Error bounds on the dipole moment μ_z of malononitrile

Malononitrile, C₃H₂N₂, has the SMILES N#CCC#N, whose order numbers its heavy atoms. The conformer taken has these (x, y, z) in Å and their images under x → −x and y → −y: N1 (0, −2.20, 0.98), C2 (0, −1.22, 0.36), C3 (0, 0, −0.46), H on C3 (0.88, 0, −1.11). Ĥ is the Coulomb Hamiltonian of 24 electrons (10 more are frozen) in 14 orbitals: 4a₁² 3b₂² 5a₁² 4b₂² 6a₁² 1b₁² 7a₁² 5b₂² 1a₂² 8a₁² 6b₂² 2b₁² of Hartree–Fock (RHF) in cc-pVDZ, and the lowest 2 of the 10 virtual combinations closest to the STO-3G space. Its rounded integrals define a finite-basis problem, not the continuum one. Energies are in mEh, with totals counted from E(RHF) = −223.659 Eh. The Fock levels are 4a₁ −1258, 3b₂ −1244, 5a₁ −1110 (41% on C3), 4b₂ −789 (40% on C3), 6a₁ −731 (46% on C3), 1b₁ −693 (50% on C3), 7a₁ −590, 5b₂ −584, 1a₂ −504, 8a₁ −501, 6b₂ −488, 2b₁ −479, 9a₁ 246 and 3b₁ 263. Percentages are uncertified weights of orbitals on atoms and, below, of vectors in excitations i → a of the RHF determinant (only the largest are listed).

ψ is the lowest of 861 ¹A₁ states (in C₂v), and A is the dipole moment μ_z, Σqz over all charges q, about the centre of nuclear charge (in D). Operators are projected on these states. Enclose ⟨A⟩ in ψ from the means E, a and standard deviations σ, Δ of Ĥ, A in trial states φ: Ritz vectors in the Hartree–Fock determinant's Krylov spaces. A sharp floor under the second level may be used. Bounds are rounded outwards. Widths are taken from the printed bounds; other table entries, intermediate steps and diagnostics use unrounded values.

As an exception, ratios quoted in the text come from the printed numbers. Bounds on sin θ and the margin after ± are rounded up, and the worst-case cos θ down.

The one-electron matrix of A has the rounded eigenvalues −4.76, −4.26, −2.57, −2.49, −2.41, −1.47, −1.07, −0.3, 0.37, 0.63, 2.29, 2.62, 5.86, 6.69, and the frozen electrons add −2.87. Filling the unrounded ones from either end with 12 pairs gives A₋ = −29.8 ≤ A ≤ A₊ = 13.5. Shell by shell, RHF gives −2.875 (frozen electrons) − 2×1.093 (4a₁) − 2×1.625 (3b₂) + 2×2.705 (5a₁) + 2×1.975 (4b₂) + 2×3.826 (6a₁) + 2×4.431 (1b₁) − 2×3.220 (7a₁) − 2×2.965 (5b₂) − 2×1.470 (1a₂) − 2×0.754 (8a₁) − 2×1.732 (6b₂) − 2×0.633 (2b₁) ≈ −3.98. The determinant's Δ² = 2×2.05² (2b₁ → 3b₁) + 2×1.78² (8a₁ → 9a₁) + 2×1.13² (7a₁ → 9a₁) + 2×0.998² (1b₁ → 3b₁) + 2×0.845² (6a₁ → 9a₁) + … ≈ 4.57², and its σ² = 227² is 20% 8a₁ 2b₁ → 9a₁ 3b₁, 18% 1a₂ 6b₂ → 9a₁ 3b₁ and 10% 8a₁² → 9a₁². The second ¹A₁ level (49% 8a₁ → 9a₁), rounded down, is β = 433. A verified Cholesky factorization of Ĥ − β plus a rank-one term proves that only ψ lies below it (this step needs the whole matrix, and is not timed below).

Write ψ = φ cos θ + χ sin θ, with χ ⊥ φ. Any admixture of levels above β adds to the spread of φ's energy, so (Temple, Eckart) tan θ ≤ σ/(β − E), which for Krylov 2 is 66.24/(433 + 32.3): at worst, sin θ = 0.1410 and cos θ = 0.9900. If B ⪰ 0 has mean b in φ, Cauchy–Schwarz gives ⟨B⟩ ≥ ⟨ψ|B|φ⟩²/b ≥ (b cos θ − Δ sin θ)²/b for a positive bracket (Weinhold). Here a = −3.95 and Δ = 4.274. For B = A + 29.8 the bracket is 25.85×0.9900 − 4.274×0.1410 = 24.99, so ⟨A⟩ ≥ −29.8 + 24.99²/25.85 ≈ −5.7. For B = 13.5 − A the bracket is 17.45×0.9900 − 4.274×0.1410 = 16.67, so ⟨A⟩ ≤ 13.5 − 16.67²/17.45 ≈ −2.4. Without Δ, the bound a ± (A₊ − A₋) sin θ = −3.95 ± 6.11 is 3.7 times as wide.

The same steps for each trial state, with the milliseconds taken to find it, give:
φ | dimension | ms | E | σ | a | Δ | sin θ ≤ | lower | upper
RHF | 1 | <0.1 | 0.0 | 227 | −3.98 | 4.57 | 0.465 | −13.2 | 3.3
Krylov 2 | 2 | 1 | −32.3 | 66.2 | −3.95 | 4.27 | 0.141 | −5.7 | −2.4
Krylov 4 | 4 | 2 | −34.3 | 10.7 | −3.90 | 4.22 | 0.0229 | −4.11 | −3.69
Krylov 6 | 6 | 3 | −34.3 | 3.45 | −3.87 | 4.22 | 0.00739 | −3.93 | −3.80
Krylov 8 | 8 | 5 | −34.3 | 0.840 | −3.853 | 4.22 | 0.00180 | −3.869 | −3.838
Krylov 12 | 12 | 6 | −34.3 | 0.0656 | −3.8507 | 4.22 | 0.000141 | −3.8520 | −3.8495

The RHF value, −3.983105, is first excluded by Krylov 6, and Krylov 12 proves that correlation in this space raises ⟨A⟩ by 0.1311 to 0.1337 D. ⟨A⟩ is negative, as Krylov 2 is the first to prove. The width at Krylov 12 is 1.9% of 0.132, the distance from RHF's −3.983 to the uncertified true −3.851.

Diagonalization (uncertified) gives E₀ = −34.33 and ⟨A⟩ = −3.85077, and locates the slack. For some of the trial states, the table compares the bound on sin θ that an exact E₀ would allow with the true value, and then shows what the error χ is made of and how much it changes ⟨A⟩:
φ | E − E₀ | Eckart's √((E − E₀)/(β − E₀)) | true sin θ | χ | cosine of χ and (A − a)φ | linear term, sin 2θ ⟨χ, Aφ⟩ | ⟨A⟩ − a
Krylov 2 | 2.0 | 0.066 | 0.035 | 59% doubles | 0.33 | 0.097 | 0.097
Krylov 4 | 0.072 | 0.013 | 0.0089 | 71% singles | 0.66 | 0.050 | 0.050
Krylov 6 | 0.0067 | 0.0038 | 0.0026 | 76% singles | 0.70 | 0.015 | 0.015
Krylov 8 | 0.00038 | 0.00091 | 0.00060 | 54% singles | 0.52 | 0.0027 | 0.0027

At Krylov 4, the bound on sin θ is 2.6 times the truth: it allows for an error only 467 above E₀, while the root-mean-square excitation is 1200.

With Krylov 12's sin θ ≤ 0.000141, other observables are bounded too:
observable | range | RHF | a | Δ | lower | upper
spatial extent, Σr² over the 24 active electrons, about the centre of nuclear charge (in a₀²) | [279.2, 370.8] | 330.8804 | 330.5646 | 10.5 | 330.5616 | 330.5676
kinetic energy, ½Σp² over the 24 active electrons (in Eh) | [38.11, 43.61] | 38.512 | 38.54037 | 0.625 | 38.54019 | 38.54055